A moment hierarchy for Fe₂₂ as a Möbius ladder with 11 rungs

All 22 sites are Fe³⁺ (s = 5/2). H = Σ J Sᵢ·Sⱼ over 33 bonds (model values, cm⁻¹):
J = 60 on the path 1–2–…–22, 1–22
J = 30 on 1–12, 2–13, 3–14, 4–15, 5–16, 6–17, 7–18, 8–19, 9–20, 10–21, 11–22
It has 1.3×10¹⁷ states and 44 site symmetries. Enclose its ground-state energy E₀.

Bounds are rounded outwards (lower ones down, upper ones up). Gaps and percentages come from the printed bounds.

Luttinger–Tisza. The matrix J has det(x − J) = (x + 150)(x − 150)(x⁵ + 90x⁴ − 12600x³ − 702000x² + 36450000x + 558900000)²(x⁵ − 90x⁴ − 12600x³ + 702000x² + 36450000x − 558900000)². Its lowest eigenvalue is −150, so J + μ ⪰ 0 for μ = 150. Then H + ½Σ μSᵢ² is a sum of squares, and E₀ ≥ −½Σ μ s(s+1) = −½(22×150×8.75) ≥ −14438. With s² instead, unentangled states have ⟨H⟩ ≥ −10313.

Or split H into solvable pieces and their symmetry images, and add up the minima. S(A) sums the spins on the sites A:
  15 S₁·S(2,12,22) ≥ −15×(5/2)×(15/2 + 1) = −318.75 [22 images]
  15 S₁·S(2,22) ≥ −15×(5/2)×(5 + 1) = −225 [22 images]
Pairs in several pieces get their full J: 4×15 = 60 on 1–2; 2×15 = 30 on 1–12 (and pairs equivalent by symmetry). So E₀ ≥ −22×318.75 − 22×225 = −11962.5. Luttinger–Tisza's optimum would make 15 S₁·S(2,12,22) ≈ −394, below its minimum.

Matrix-product states of spin 0 keeping 10, 30, 100 and 300 multiplets (58 s) certify E₀ ≤ −11168, −11355, −11386 and −11388.7. From below, minimize ⟨H⟩ over moments that obey ⟨O†O⟩ ≥ 0 for O in a growing span of operators, and two commutator conditions that any ground state meets. Quadratics are Sᵢ·Sⱼ, Sᵢ×Sⱼ and the symmetric traceless tensors SᵢᵃSⱼᵇ (also with i = j). Gaps are relative to the best trial energy, −11388.7:
  the identity and the 22 spins, which is Luttinger–Tisza with the best μ (11 moments, <0.1 s): E₀ ≥ −14438, gap 27%
  + quadratics on the 33 bonds (96 moments, 0.1 s): E₀ ≥ −11469, gap 0.71%
  + quadratics on 77 pairs within distance 2 (269 moments, 0.3 s): E₀ ≥ −11446, gap 0.50%
  + quadratics on all 231 pairs (712 moments, 3 s): E₀ ≥ −11415, gap 0.23%
  + ⟨[H, Sᵢ·Sⱼ×Sₖ]⟩ = 0 (712 moments, 2 s): E₀ ≥ −11414, gap 0.22%
  + ⟨[O†, [H, O]]⟩ ≥ 0 (712 moments, 7 s): E₀ ≥ −11409, gap 0.18%
  + Sᵢ(Sⱼ·Sₖ) and Sᵢ·Sⱼ×Sₖ on connected sites (1687 moments, 16 s): E₀ ≥ −11392.2, gap 0.031%
So −517.83 ≤ E₀/22 ≤ −517.66. Entanglement gains at least −10313 + 11388.7 = 1075.7 cm⁻¹, and the enclosure's width, 3.5, is 0.33% of that.

The quadratics gain 3023 in reaching −11415. That bound falls to −11635 (7% of the gain lost) without Sᵢ·Sⱼ, falls to −13407 (66% of the gain lost) without Sᵢ×Sⱼ and barely changes without the tensors.

Uncertified mean ⟨Sᵢ·Sⱼ⟩ in the last relaxation (trial state in brackets), for 187 of the 231 pairs:
  distance 1: −7.02 (−7.02) on 22 pairs like 1–2, −6.43 (−6.43) on 11 pairs like 1–12
  distance 2: 5.80 (5.80) on 22 pairs like 1–3, 5.88 (5.88) on 22 pairs like 1–11
  distance 3: −5.51 (−5.52) on 22 pairs like 1–4, −5.67 (−5.67) on 22 pairs like 1–10
  distance 4: 5.29 (5.30) on 22 pairs like 1–5
  distance 5: −5.23 (−5.25) on 22 pairs like 1–6
  distance 6: 5.21 (5.22) on 22 pairs like 1–7
The pieces' gap of 5.0% arises as the trial state's unrounded correlations give 15 S₁·S(2,12,22) ≈ −307 against −318.75 and 15 S₁·S(2,22) ≈ −211 against −225.

With ⟨H⟩ at most the trial energy, quadratics and commutators certify that in any ground state ⟨Sᵢ·Sⱼ⟩, averaged over the 11 pairs like 1–12, is in [−6.52, −6.29], below the unentangled limit −6.25. Likewise S(S+1) ≤ 3, so the total spin is at most 1. As no loop is frustrated, Lieb–Mattis does better, and gives exactly 0.